Which solvable potential comes closest to a Cornell potential with a softened coupling for bottomonium?

In the continuum in three dimensions, H = −0.2∇² + V(r), in GeV and GeV⁻¹, for two quarks of mass 5, with V(r) = −0.6(1 − e^(−r))/r + 0.16r. With n radial nodes, bound the levels (n = 0, ℓ = 0), (n = 0, ℓ = 2), (n = 1, ℓ = 1) and (n = 2, ℓ = 0) by pointwise comparison with solvable potentials. Errors, in brackets, are relative to the kinetic energy.

Bounds are rounded outwards (lower ones down, upper ones up). Errors and the gap come from the printed numbers.

Let U be V plus the centrifugal term. If U − W ≥ c everywhere, min–max puts each level above c plus W's level, and U − W ≤ c puts it below. Each c is proved in interval arithmetic, for rounded parameters. Only some of the forms tried are listed. On each side the last is the best, leaving aside any that barely improves on a simpler one. Errors are measured from the middle of the node count's interval.

For n = 0, ℓ = 0, U = −0.6(1 − e^(−r))/r + 0.16r, and a validated node count gives 0.0803 < E < 0.0804, with a kinetic energy near 0.192.
- The Coulomb form, W = 0.2[s(s − 1)/r² − b/r], has the level 0.2[−b²/(2n + 2s)²]. With s = 1 and b = 1.84: W = −0.368/r and U − W ≥ 0.1466, tightest at r ≈ 1.1. Adding 0.2[−(1.84/2)²] ≈ −0.1693 gives E ≥ −0.023 (54%).
- The Pöschl–Teller form, W = 0.2[α²s(s − 1)/sinh²(αr) − α²b(b + 1) sech²(αr)], has the level 0.2[−α²(b − s − 2n)²] if b > s + 2n. With α = 0.53, s = 0.93 and b = 3.15: W = −0.003657318/sinh²(0.53r) − 0.73441305 sech²(0.53r) and U − W ≥ 0.3431, tightest at r ≈ 0.53 and 1.9. Adding 0.2[−(0.53·2.22)²] ≈ −0.2769 gives E ≥ 0.066 (7.5%).
- From below, the search found no gain from moving s away from 1 in the Coulomb form.
- The oscillator form, W = 0.2[s(s − 1)/r² + b²r²], has the level 0.2[b(4n + 2s + 1)]. With s = 1 and b = 0.686: W = 0.0941192r² and U − W ≤ −0.2824, tightest at r ≈ 1.5. Adding 0.2[0.686·3] ≈ 0.4116 gives E ≤ 0.130 (26%).
- The trigonometric Rosen–Morse form, W = 0.2[s(s − 1)α²/sin²(αr) − bα cot(αr)], has the level 0.2[−b²/(2n + 2s)² + α²(n + s)²] inside a wall at π/α. With α = 0.77, s = 1.37 and b = 2.16: W = 0.060108202/sin²(0.77r) − 0.33264 cot(0.77r) and U − W ≤ 0.0108, tightest at r ≈ 0.61 and 2.0. Adding 0.2[1.0549² − (2.16/2.74)²] ≈ 0.0983 gives E ≤ 0.110 (15%).
- From above, the search found no gain from moving s away from 1 in the oscillator form.
The gap is 23%. This is how far the two best curves lie from U:
r | 0.35 | 0.75 | 1.3 | 2.1 | 2.9
probability inside r | 2% | 15% | 48% | 86% | 98%
Pöschl–Teller, below | 0.0214 | 0.0063 | 0.0081 | 0.0025 | 0.0502
trigonometric Rosen–Morse, above | 0.1047 | 0.0041 | 0.0102 | 0.0011 | 0.0983

For n = 0, ℓ = 2, U = −0.6(1 − e^(−r))/r + 0.16r + 1.2/r², and a validated node count gives 0.52636 < E < 0.52637, with a kinetic energy near 0.301.
- Coulomb, with s = 3 and b = 7.23: W = 1.2/r² − 1.446/r and U − W ≥ 0.758, tightest at r ≈ 2.5. Adding 0.2[−(7.23/6)²] ≈ −0.2904 gives E ≥ 0.467 (20%).
- Pöschl–Teller, with α = 0.23, s = 2.73 and b = 9.78: W = 0.049968282/sinh²(0.23r) − 1.115432472 sech²(0.23r) and U − W ≥ 1.04873, tightest at r ≈ 1.8 and 3.6. Adding 0.2[−(0.23·7.05)²] ≈ −0.52585 gives E ≥ 0.5228 (1.2%).
- Oscillator, with s = 3 and b = 0.44: W = 1.2/r² + 0.03872r² and U − W ≤ −0.0568, tightest at r ≈ 2.8. Adding 0.2[0.44·7] ≈ 0.6160 gives E ≤ 0.560 (11%).
- Trigonometric Rosen–Morse, with α = 0.36, s = 3.72 and b = 7.53: W = 0.262268928/sin²(0.36r) − 0.54216 cot(0.36r) and U − W ≤ 0.37665, tightest at r ≈ 1.7 and 3.4. Adding 0.2[1.3392² − (7.53/7.44)²] ≈ 0.15382 gives E ≤ 0.5305 (1.4%).

For n = 1, ℓ = 1, U = −0.6(1 − e^(−r))/r + 0.16r + 0.4/r², and a validated node count gives 0.6448 < E < 0.6449, with a kinetic energy near 0.331.
- Coulomb, with s = 2 and b = 7.14: W = 0.4/r² − 1.428/r and U − W ≥ 0.7509, tightest at r ≈ 2.5. Adding 0.2[−(7.14/6)²] ≈ −0.2832 gives E ≥ 0.467 (54%).
- Pöschl–Teller, with α = 0.24, s = 1.8 and b = 9.8: W = 0.0165888/sinh²(0.24r) − 1.2192768 sech²(0.24r) and U − W ≥ 1.0479, tightest at r ≈ 1.1 and 4.1. Adding 0.2[−(0.24·6)²] ≈ −0.4147 gives E ≥ 0.633 (3.6%).
- Oscillator, with s = 2 and b = 0.387: W = 0.4/r² + 0.0299538r² and U − W ≤ 0.0272, tightest at r ≈ 3.4. Adding 0.2[0.387·9] ≈ 0.6966 gives E ≤ 0.724 (24%).
- Trigonometric Rosen–Morse, with α = 0.38, s = 2.74 and b = 6.41: W = 0.137688288/sin²(0.38r) − 0.48716 cot(0.38r) and U − W ≤ 0.4045, tightest at r ≈ 1.1 and 4.0. Adding 0.2[1.4212² − (6.41/7.48)²] ≈ 0.2571 gives E ≤ 0.662 (5.2%).

For n = 2, ℓ = 0, U = −0.6(1 − e^(−r))/r + 0.16r, and a validated node count gives 0.7651 < E < 0.7652, with a kinetic energy near 0.363.
- Pöschl–Teller, with α = 0.26, s = 0.89 and b = 9.56: W = −0.001323608/sinh²(0.26r) − 1.364892672 sech²(0.26r) and U − W ≥ 1.0263, tightest at r ≈ 0.52 and 4.5. Adding 0.2[−(0.26·4.67)²] ≈ −0.2949 gives E ≥ 0.731 (9.4%).
- Oscillator, with s = 1 and b = 0.353: W = 0.0249218r² and U − W ≤ 0.0943, tightest at r ≈ 3.9. Adding 0.2[0.353·11] ≈ 0.7766 gives E ≤ 0.871 (29%).
- Trigonometric Rosen–Morse, with α = 0.39, s = 1.86 and b = 5.21: W = 0.048659832/sin²(0.39r) − 0.40638 cot(0.39r) and U − W ≤ 0.4645, tightest at r ≈ 0.72 and 4.8. Adding 0.2[1.5054² − (5.21/7.72)²] ≈ 0.3622 gives E ≤ 0.827 (17%).

By these comparisons, the step from (n = 0, ℓ = 2) up to (n = 1, ℓ = 1) is between 0.102 and 0.140, which proves their order.